A sum of squares for spinless fermions on the complete bipartite graph of 2 + 4 sites

The c are fermion operators, and n = c†c. There are N particles. Enclose the lowest eigenvalue E₀ of
  (a) H = 3n₁n₃ + 3n₁n₄ + 3n₁n₅ + 3n₁n₆ + 3n₂n₃ + 3n₂n₄ + 3n₂n₅ + 3n₂n₆ − (2c†₁c₃ + 2c†₁c₄ + 2c†₁c₅ + 2c†₁c₆ + 2c†₂c₃ + 2c†₂c₄ + 2c†₂c₅ + 2c†₂c₆ + h.c.); N = 2
  (b) H = n₁n₃ + n₁n₄ + n₁n₅ + n₁n₆ + n₂n₃ + n₂n₄ + n₂n₅ + n₂n₆ − (c†₁c₃ + c†₁c₄ + c†₁c₅ + c†₁c₆ + c†₂c₃ + c†₂c₄ + c†₂c₅ + c†₂c₆ + h.c.); N = 3

Bounds are rounded outwards (lower ones down, upper ones up). Unless stated otherwise, percentages come from the rounded numbers as printed.

(a) The aim is to write the energy as a constant plus squares A†A, whose means cannot be negative. H is unchanged by complex conjugation and the site permutations (3 4 5 6), (1 2) and (3 4). Average the ground state over the group that these generate, and write ≃ between operators that then have equal means. Then H ≃ −32c†₁c₃ + 24n₁n₃. Take
  A₁ = 3c₁ + 3c₂ − 2c₃ − 2c₄ − 2c₅ − 2c₆
    A₁†A₁ = 9n₁ + 9n₂ + 4n₃ + 4n₄ + 4n₅ + 4n₆ + (9c†₁c₂ − 6c†₁c₃ − 6c†₁c₄ − 6c†₁c₅ − 6c†₁c₆ − 6c†₂c₃ − 6c†₂c₄ − 6c†₂c₅ − 6c†₂c₆ + 4c†₃c₄ + 4c†₃c₅ + 4c†₃c₆ + 4c†₄c₅ + 4c†₄c₆ + 4c†₅c₆ + h.c.) ≃ 18n₁ + 16n₃ + 18c†₁c₂ − 96c†₁c₃ + 48c†₃c₄
  A₂ = 3c†₁ + 3c†₂ + 2c†₃ + 2c†₄ + 2c†₅ + 2c†₆
    A₂†A₂ = 34 − 9n₁ − 9n₂ − 4n₃ − 4n₄ − 4n₅ − 4n₆ − (9c†₁c₂ + 6c†₁c₃ + 6c†₁c₄ + 6c†₁c₅ + 6c†₁c₆ + 6c†₂c₃ + 6c†₂c₄ + 6c†₂c₅ + 6c†₂c₆ + 4c†₃c₄ + 4c†₃c₅ + 4c†₃c₆ + 4c†₄c₅ + 4c†₄c₆ + 4c†₅c₆ + h.c.) ≃ 34 − 18n₁ − 16n₃ − 18c†₁c₂ − 96c†₁c₃ − 48c†₃c₄
Let W = A₁†A₁ + A₂†A₂, and compare it with the energy term by term:
operator | coefficient in W | in 6H
c†₁c₃ | −96 − 96 = −192 | −192
n₁n₃ | 0 | 144
n₁ | 18 − 18 = 0 | 0
c†₁c₂ | 18 − 18 = 0 | 0
n₃ | 16 − 16 = 0 | 0
c†₃c₄ | 48 − 48 = 0 | 0
1 | 34 | 0
So 6H ≃ W − 34 + 144n₁n₃. As ⟨W⟩ ≥ 0 and products of n's have means in [0, 1] and the other terms in [−½, ½], E₀ ≥ −17/3 ≥ −5.6667.

For an upper bound, take the state (unnormalized; a ket lists its sites' occupations, and its own creation operators stand in the order of those sites):
  7|110000⟩ + 2|101000⟩ + 2|100100⟩ + 2|100010⟩ + 2|100001⟩ − 2|011000⟩ − 2|010100⟩ − 2|010010⟩ − 2|010001⟩ on sites 1, 2, 3, 4, 5 and 6, with ⟨c†₁c₃⟩ = ⟨c†₁c₄⟩ = ⟨c†₁c₅⟩ = ⟨c†₁c₆⟩ = ⟨c†₂c₃⟩ = ⟨c†₂c₄⟩ = ⟨c†₂c₅⟩ = ⟨c†₂c₆⟩ = 14/81, ⟨n₁n₃⟩ = ⟨n₁n₄⟩ = ⟨n₁n₅⟩ = ⟨n₁n₆⟩ = ⟨n₂n₃⟩ = ⟨n₂n₄⟩ = ⟨n₂n₅⟩ = ⟨n₂n₆⟩ = 4/81
This gives −32·(14/81) = −448/81 from the hopping and 24·(4/81) = 32/27 from the interaction. So ⟨H⟩ = −352/81 ≤ −4.3456.

Hence −5.6667 ≤ E₀ ≤ −4.3456, a gap of 24% of the energy that the trial state gains by hopping (5.531). Numerically (uncertified) E₀ ≈ −4.3523, so the lower bound has over 99% of the slack. Of the unrounded lower bound's slack in the ground state, in shares rounded to add up, the squares in turn hold 6%, 9%, and the leftover terms 85%, on average over the degenerate ground states.

(b) Average as before. Then H ≃ −16c†₁c₃ + 8n₁n₃. Take
  A₁ = 3c₁ + 2c₂ − 2c₃ − 2c₄ − c₅ − 2c₆ + 5n₅c₁ − 2n₅c₂
    A₁†A₁ = 9n₁ + 4n₂ + 4n₃ + 4n₄ + n₅ + 4n₆ + 55n₁n₅ − 4n₂n₅ + (6c†₁c₂ − 6c†₁c₃ − 6c†₁c₄ − 3c†₁c₅ − 6c†₁c₆ − 4c†₂c₃ − 4c†₂c₄ − 2c†₂c₅ − 4c†₂c₆ + 4c†₃c₄ + 2c†₃c₅ + 4c†₃c₆ + 2c†₄c₅ + 4c†₄c₆ + 2c†₅c₆ − 6n₅c†₁c₂ − 10n₅c†₁c₃ − 10n₅c†₁c₄ − 10n₅c†₁c₆ + 4n₅c†₂c₃ + 4n₅c†₂c₄ + 4n₅c†₂c₆ + h.c.) ≃ 13n₁ + 13n₃ + 12c†₁c₂ − 70c†₁c₃ + 36c†₃c₄ + 51n₁n₃ − 12n₃c†₁c₂ − 36n₃c†₁c₄
  A₂ = 5c†₁ + 2c†₂ + 2c†₃ + 2c†₄ + 2c†₅ + 2c†₆ − 4n₃c†₁
    A₂†A₂ = 45 − 25n₁ − 4n₂ − 28n₃ − 4n₄ − 4n₅ − 4n₆ + 24n₁n₃ − (10c†₁c₂ + 2c†₁c₃ + 10c†₁c₄ + 10c†₁c₅ + 10c†₁c₆ + 4c†₂c₃ + 4c†₂c₄ + 4c†₂c₅ + 4c†₂c₆ + 4c†₃c₄ + 4c†₃c₅ + 4c†₃c₆ + 4c†₄c₅ + 4c†₄c₆ + 4c†₅c₆ − 8n₃c†₁c₂ − 8n₃c†₁c₄ − 8n₃c†₁c₅ − 8n₃c†₁c₆ + h.c.) ≃ 45 − 29n₁ − 40n₃ − 20c†₁c₂ − 96c†₁c₃ − 48c†₃c₄ + 24n₁n₃ + 16n₃c†₁c₂ + 48n₃c†₁c₄
  (Σn − 3) ≃ −3 + 2n₁ + 4n₃, whose mean is 0
Let W = 4A₁†A₁ + 3A₂†A₂ + 17(Σn − 3):
operator | in W | in 36H
c†₁c₃ | 4·(−70) + 3·(−96) = −568 | −576
n₁n₃ | 4·51 + 3·24 = 276 | 288
n₁ | 4·13 + 3·(−29) + 17·2 = −1 | 0
c†₁c₂ | 4·12 + 3·(−20) = −12 | 0
n₃c†₁c₂ | 4·(−12) + 3·16 = 0 | 0
n₃ | 4·13 + 3·(−40) + 17·4 = 0 | 0
c†₃c₄ | 4·36 + 3·(−48) = 0 | 0
n₃c†₁c₄ | 4·(−36) + 3·48 = 0 | 0
1 | 3·45 + 17·(−3) = 84 | 0
So 36H ≃ W − 84 + n₁ + 12c†₁c₂ − 8c†₁c₃ + 12n₁n₃. Thus E₀ ≥ (−84 − 6 − 4)/36 = −47/18 ≥ −2.6112.

For an upper bound, fill the orthogonal orbitals (0, 0, 0, −1, 2, −1), (1, 1, 1, 1, 1, 1) and (0, 0, 3, −1, −1, −1). Then γᵢⱼ = ⟨c†ᵢcⱼ⟩ is the sum of vᵢvⱼ/|v|² over the orbitals v, so γ₁₁ = γ₂₂ = γ₁₃ = γ₁₄ = γ₁₅ = γ₁₆ = γ₂₃ = γ₂₄ = γ₂₅ = γ₂₆ = 1/6, γ₃₃ = γ₅₅ = 11/12, γ₄₄ = γ₆₆ = 5/12. By Wick's theorem, ⟨nᵢnⱼ⟩ = γᵢᵢγⱼⱼ − γᵢⱼ², so ⟨n₁n₃⟩ = ⟨n₁n₅⟩ = ⟨n₂n₃⟩ = ⟨n₂n₅⟩ = 1/8, ⟨n₁n₄⟩ = ⟨n₁n₆⟩ = ⟨n₂n₄⟩ = ⟨n₂n₆⟩ = 1/24. This gives −16·(1/6) = −8/3 from the hopping and 4·(1/8) + 4·(1/24) = 2/3 from the interaction. So ⟨H⟩ = −2.

Hence −2.6112 ≤ E₀ ≤ −2, a gap of 23% of the energy that the trial state gains by hopping (2.667). Numerically E₀ ≈ −2.0000, so the lower bound has all of the slack. The squares hold 7%, 39%, and the leftover terms 54%.